A particle in a polyiamond of 44 triangles

·· ·· ▼A ▲B ▼C ▲D ·· ▲E ▼F ··
·· ·· ▲G ▼H ▲I ▼J ▲K ▼L ▲M ▼N
·· ▲O ▼P ▲Q ▼R ▲S ▼T ▲U ▼V ··
▲W ▼X ▲Y ▼Z ▲a ▼b ▲c ▼d ▲e ··
·· ▲f ▼g ▲h ▼i ▲j ▼k ▲l ·· ··
▲m ▼n ▲o ▼p ▲q ▼r ·· ·· ·· ··

These equilateral triangles of side 1 are joined along their common edges. Bound the lowest eigenvalue λ₁ of the continuum −∇² with hard walls. Then enclose the next levels.

Bounds are rounded outwards (lower ones down, upper ones up), and the tabulated levels μ are rounded down. Gaps and ratios come from the printed bounds.

The area is 11√3, so Faber–Krahn gives λ₁ ≥ 0.9535. Along the three lattice directions, chord lengths ℓ are at most (6, 5, 5) in b; (5, 5, 5) in c; (6, 5, 4) in I, R, S, Y, Z and a. Each chord costs at least π²/ℓ², |∇ψ|² is 2/3 of the three squared derivatives' sum, and no triangle, listed or not, has a smaller Σ1/ℓ² than the first, so λ₁ ≥ (2π²/3)(1/36 + 1/25 + 1/25) ≥ 0.7091.

Crouzeix–Raviart functions are linear on each triangle and match only at edge midpoints. Their lowest level μ obeys μu = 16u − 4s, where s sums u over the other edges of an edge's two triangles. By Collatz–Wielandt, the largest s/u for any positive u on the 54 inner edges bounds μ from below:

edge | u | s | s/u ≤
AB | 13 | 16 + 31 = 47 | 3.616
BC | 16 | 13 + 31 + 14 = 58 | 3.625
BH | 31 | 13 + 16 + 33 + 54 = 116 | 3.742
CD | 14 | 16 + 35 = 51 | 3.643
DJ | 35 | 14 + 60 + 57 = 131 | 3.743
EF | 7 | 23 | 3.286
EL | 23 | 7 + 48 + 29 = 84 | 3.653
GH | 33 | 31 + 35 + 54 = 120 | 3.637
GP | 35 | 33 + 34 + 64 = 131 | 3.743
HI | 54 | 31 + 33 + 60 + 78 = 202 | 3.741
IJ | 60 | 35 + 54 + 78 + 57 = 224 | 3.734
IR | 78 | 54 + 60 + 85 + 92 = 291 | 3.731
JK | 57 | 35 + 60 + 48 + 69 = 212 | 3.720
KL | 48 | 23 + 57 + 69 + 29 = 178 | 3.709
KT | 69 | 57 + 48 + 86 + 66 = 257 | 3.725
LM | 29 | 23 + 48 + 14 + 22 = 107 | 3.690
MN | 14 | 29 + 22 = 51 | 3.643
MV | 22 | 29 + 14 + 38 = 81 | 3.682
OP | 34 | 35 + 27 + 64 = 126 | 3.706
OX | 27 | 34 + 20 + 47 = 101 | 3.741
PQ | 64 | 35 + 34 + 85 + 84 = 238 | 3.719
QR | 85 | 78 + 64 + 84 + 92 = 318 | 3.742
QZ | 84 | 64 + 85 + 74 + 90 = 313 | 3.727
RS | 92 | 78 + 85 + 86 + 95 = 344 | 3.740
ST | 86 | 69 + 92 + 95 + 66 = 322 | 3.745
Sb | 95 | 92 + 86 + 94 + 83 = 355 | 3.737
TU | 66 | 69 + 86 + 38 + 53 = 246 | 3.728
UV | 38 | 22 + 66 + 53 = 141 | 3.711
Ud | 53 | 66 + 38 + 61 + 31 = 196 | 3.699
WX | 20 | 27 + 47 = 74 | 3.700
XY | 47 | 27 + 20 + 74 + 55 = 176 | 3.745
YZ | 74 | 84 + 47 + 55 + 90 = 276 | 3.730
Yg | 55 | 47 + 74 + 33 + 52 = 206 | 3.746
Za | 90 | 84 + 74 + 94 + 83 = 335 | 3.723
ab | 94 | 95 + 90 + 83 + 83 = 351 | 3.735
ai | 83 | 90 + 94 + 64 + 62 = 310 | 3.735
bc | 83 | 95 + 94 + 61 + 60 = 310 | 3.735
cd | 61 | 53 + 83 + 60 + 31 = 227 | 3.722
ck | 60 | 83 + 61 + 50 + 30 = 224 | 3.734
de | 31 | 53 + 61 = 114 | 3.678
fg | 33 | 55 + 14 + 52 = 121 | 3.667
fn | 14 | 33 + 7 + 11 = 51 | 3.643
gh | 52 | 55 + 33 + 64 + 42 = 194 | 3.731
hi | 64 | 83 + 52 + 42 + 62 = 239 | 3.735
hp | 42 | 52 + 64 + 20 + 21 = 157 | 3.739
ij | 62 | 83 + 64 + 50 + 34 = 231 | 3.726
jk | 50 | 60 + 62 + 34 + 30 = 186 | 3.720
jr | 34 | 62 + 50 + 15 = 127 | 3.736
kl | 30 | 60 + 50 = 110 | 3.667
mn | 7 | 14 + 11 = 25 | 3.572
no | 11 | 14 + 7 + 20 = 41 | 3.728
op | 20 | 42 + 11 + 21 = 74 | 3.700
pq | 21 | 42 + 20 + 15 = 77 | 3.667
qr | 15 | 34 + 21 = 55 | 3.667

So μ ≥ 16 − 4×206/55 = 56/55, from Yg. Liu's bound 1/λ₁ ≤ 1/μ + (0.1893h)² allows for what such functions miss on triangles of side h. With h = 1 it gives λ₁ ≥ 0.9823. From above, take a continuous piecewise linear ψ with these values on the lattice with h = 1/2, where dots lie on the wall:

         ·   ·   ·   ·   ·       ·   ·   ·
           ·   1   3   3   ·   ·   0   ·
             ·   5   7   5   ·   2   ·   ·   ·
           ·   6  10  11   9   6   3   1   ·
         ·   7  12  15  14  11   7   3   ·
       ·   7  13  17  18  16  11   5   ·
     ·   5  11  17  19  18  14   7   ·
   ·   2   8  14  18  18  15   9   3   ·
 ·   ·   ·   9  14  16  14   9   ·   ·   ·
       ·   5  10  12  11   8   3   ·
     ·   2   6   8   8   5   ·   ·   ·
   ·   1   2   4   4   3   ·
 ·   ·   ·   ·   ·   ·   ·

With Σψ² = 6636 and Σψψ′ = 18288 over neighbouring pairs, λ₁ ≤ 32(19908 − 18288)/(19908 + 18288) ≤ 1.358. On finer meshes, the same two methods give:

h | edges | μ | lower | upper | gap/upper | time
1/2 | 240 | 1.191 | 1.178 | 1.346 | 12% | 20 ms
1/4 | 1008 | 1.2315 | 1.228 | 1.291 | 4.9% | 40 ms
1/8 | 4128 | 1.247 | 1.246 | 1.271 | 2.0% | 0.1 s
1/16 | 16704 | 1.2539 | 1.2536 | 1.2634 | 0.78% | 2.7 s (also bounding λ₂ to λ₉)

The finest mesh also proves λ₂ ≥ ρ = 2.63. For a normalized trial state u of energy Λ < ρ and a field σ with div σ = −Λu, let η² = ∫|σ − ∇u|². Lehmann–Goerisch gives 1/λ₁ ≤ 1/Λ + ρη²/(Λ²(ρ − Λ)).

degree | triangles | η² | lower | upper Λ | gap/upper | time
2 | 176 | 0.0182 | 1.236 | 1.27126 | 2.8% | 30 ms
4 | 176 | 0.0047 | 1.2524 | 1.2614 | 0.71% | 50 ms
2 | 316, graded | 0.0024 | 1.2560 | 1.2606 | 0.36% | 40 ms
4 | 456, graded | 2.2×10⁻⁵ | 1.258483 | 1.258526 | 0.0034% | 0.1 s

With λ₆ ≥ 6.84 and five trial states of degree 4, the matrix form of the same bound gives:

level | Liu, h = 1/16 | lower | upper | upper over λ₁'s
2 | 2.630 | 2.63939 | 2.63953 | 2.10
3 | 3.545 | 3.55812 | 3.55832 | 2.83
4 | 4.533 | 4.54621 | 4.54649 | 3.61
5 | 5.164 | 5.18489 | 5.18554 | 4.12